An expectation value from energy bounds for a particle on the 3-sphere

(a) A particle on the unit 3-sphere has H = −∇² + V with V = 4 cos θ (ħ²/2m = 1), where θ is the angle from a pole. E₀ is its lowest energy. Enclose ⟨cos θ⟩₀, the average in the eigenstate of energy E₀.
(b) As in (a), with V = 6 cos θ.

Bounds are rounded outwards (lower ones down, upper ones up). Gaps and percentages come from the rounded numbers as printed.

(a) The ground state has no node, so work among functions of θ alone. Here ∇²ψ = ψ″ + 2ψ′ cot θ, with weight sin²θ. With c = cos θ ∈ [−1, 1], V = 4c.

If H + λO ≥ e, then E₀ + λ⟨O⟩₀ ≥ e. With an upper bound on E₀, each sign of λ bounds ⟨O⟩₀ from one side. Here O = c. Take ψ = 1 − 5c/4 + c²/2, so that ψ′ = (5/4 − c) sin θ. Averaging over the normalized measure, ⟨cⁿ⁺²⟩/⟨cⁿ⟩ = (n + 1)/(n + 4) and odd moments vanish, so ⟨c²⟩ = 1/4 and ⟨c⁴⟩ = 1/8. Then
  norm = ⟨c⁴/4 − 5c³/4 + 41c²/16 − 5c/2 + 1⟩ = 1/32 + 41/64 + 1 = 107/64
  kinetic = ⟨−c⁴ + 5c³/2 − 9c²/16 − 5c/2 + 25/16⟩ = −1/8 − 9/64 + 25/16 = 83/64
  potential = ⟨c⁵ − 5c⁴ + 41c³/4 − 10c² + 4c⟩ = −5/8 − 5/2 = −25/8
and E₀ ≤ (83/64 − 25/8)/(107/64) = −117/107 < −1.0934. That decimal is used below.

For real W(θ), integrating ‖ψ′ + Wψ‖² by parts gives H = A†A + U, with A = d/dθ + W and U = V + div W − W², where div W = W′ + 2W cot θ. As A†A ≥ 0, H ≥ inf U, and a number lies under U if the difference can be written with no negative term.

With λ = 1/2, V becomes 9c/2. For W = (−5c/24 − 5/4) sin θ,
  div W = −5c²/6 − 15c/4 + 5/24 and W² = −25c⁴/576 − 25c³/48 − 875c²/576 + 25c/48 + 25/16
  U = 25c⁴/576 + 25c³/48 + 395c²/576 + 11c/48 − 65/48
  U + 69/50 = (c + 1/5)²[(c + 1)(25c/576 + 265/576) + 95/27648] + (529/27648)(c + 71/115)² ≥ 0
so H + (1/2)O ≥ −69/50 = −1.38. Hence ⟨O⟩₀ ≥ (−69/50 + 1.0934)/(1/2) = −1433/2500 > −0.574.

With λ = −1/2, V becomes 7c/2. For W = (−2c/15 − 1) sin θ,
  div W = −8c²/15 − 3c + 2/15 and W² = −4c⁴/225 − 4c³/15 − 221c²/225 + 4c/15 + 1
  U = 4c⁴/225 + 4c³/15 + 101c²/225 + 7c/30 − 13/15
  U + 91/100 = (c + 3/8)²[(c + 1)(4c/225 + 53/225) + 1/48] + (13c/2400 + 559/76800) ≥ 0
so H − (1/2)O ≥ −91/100 = −0.91. Hence ⟨O⟩₀ ≤ (−91/100 + 1.0934)/(−1/2) = −917/2500 < −0.366.

So −0.574 ≤ ⟨cos θ⟩₀ ≤ −0.366, a gap of 56% of the observable's standard deviation (0.374). Numerically (uncertified) ⟨cos θ⟩₀ ≈ −0.4699. On the same scale the lower bound misses it by 28%, and the upper by 28%.

(b) With c = cos θ ∈ [−1, 1], V = 6c.

Take ψ = 1 − 5c/3 + c², so that ψ′ = (5/3 − 2c) sin θ. Averaging over the normalized measure, ⟨cⁿ⁺²⟩/⟨cⁿ⟩ = (n + 1)/(n + 4) and odd moments vanish, so ⟨c²⟩ = 1/4 and ⟨c⁴⟩ = 1/8. Then
  norm = ⟨c⁴ − 10c³/3 + 43c²/9 − 10c/3 + 1⟩ = 1/8 + 43/36 + 1 = 167/72
  kinetic = ⟨−4c⁴ + 20c³/3 + 11c²/9 − 20c/3 + 25/9⟩ = −1/2 + 11/36 + 25/9 = 31/12
  potential = ⟨6c⁵ − 20c⁴ + 86c³/3 − 20c² + 6c⟩ = −5/2 − 5 = −15/2
and E₀ ≤ (31/12 − 15/2)/(167/72) = −354/167 < −2.119. That decimal is used below.

With λ = 2, V becomes 8c. For W = (−8c/25 − 93/50) sin θ,
  div W = −32c²/25 − 279c/50 + 8/25 and W² = −64c⁴/625 − 744c³/625 − 8393c²/2500 + 744c/625 + 8649/2500
  U = 64c⁴/625 + 744c³/625 + 5193c²/2500 + 1537c/1250 − 7849/2500
  U + 169/50 = (c + 1)[(c + 1/2)²(64c/625 + 4807/5000) + (121/5000)(c + 1/22)²] ≥ 0
so H + 2O ≥ −169/50 = −3.38. Hence ⟨O⟩₀ ≥ (−169/50 + 2.119)/2 = −1261/2000 > −0.631.

With λ = −2, V becomes 4c. For W = (−4c/25 − 28/25) sin θ,
  div W = −16c²/25 − 84c/25 + 4/25 and W² = −16c⁴/625 − 224c³/625 − 768c²/625 + 224c/625 + 784/625
  U = 16c⁴/625 + 224c³/625 + 368c²/625 + 176c/625 − 684/625
  U + 142/125 = (c + 1/3)²[(c + 1)(16c/625 + 592/1875) + 16/1125] + (32/1125)(c + 5/12)² ≥ 0
so H − 2O ≥ −142/125 = −1.136. Hence ⟨O⟩₀ ≤ (−142/125 + 2.119)/(−2) = −983/2000 < −0.491.

So −0.631 ≤ ⟨cos θ⟩₀ ≤ −0.491, a gap of 44% of the observable's standard deviation (0.318). Numerically (uncertified) ⟨cos θ⟩₀ ≈ −0.5650. On the same scale the lower bound misses it by 21%, and the upper by 23%.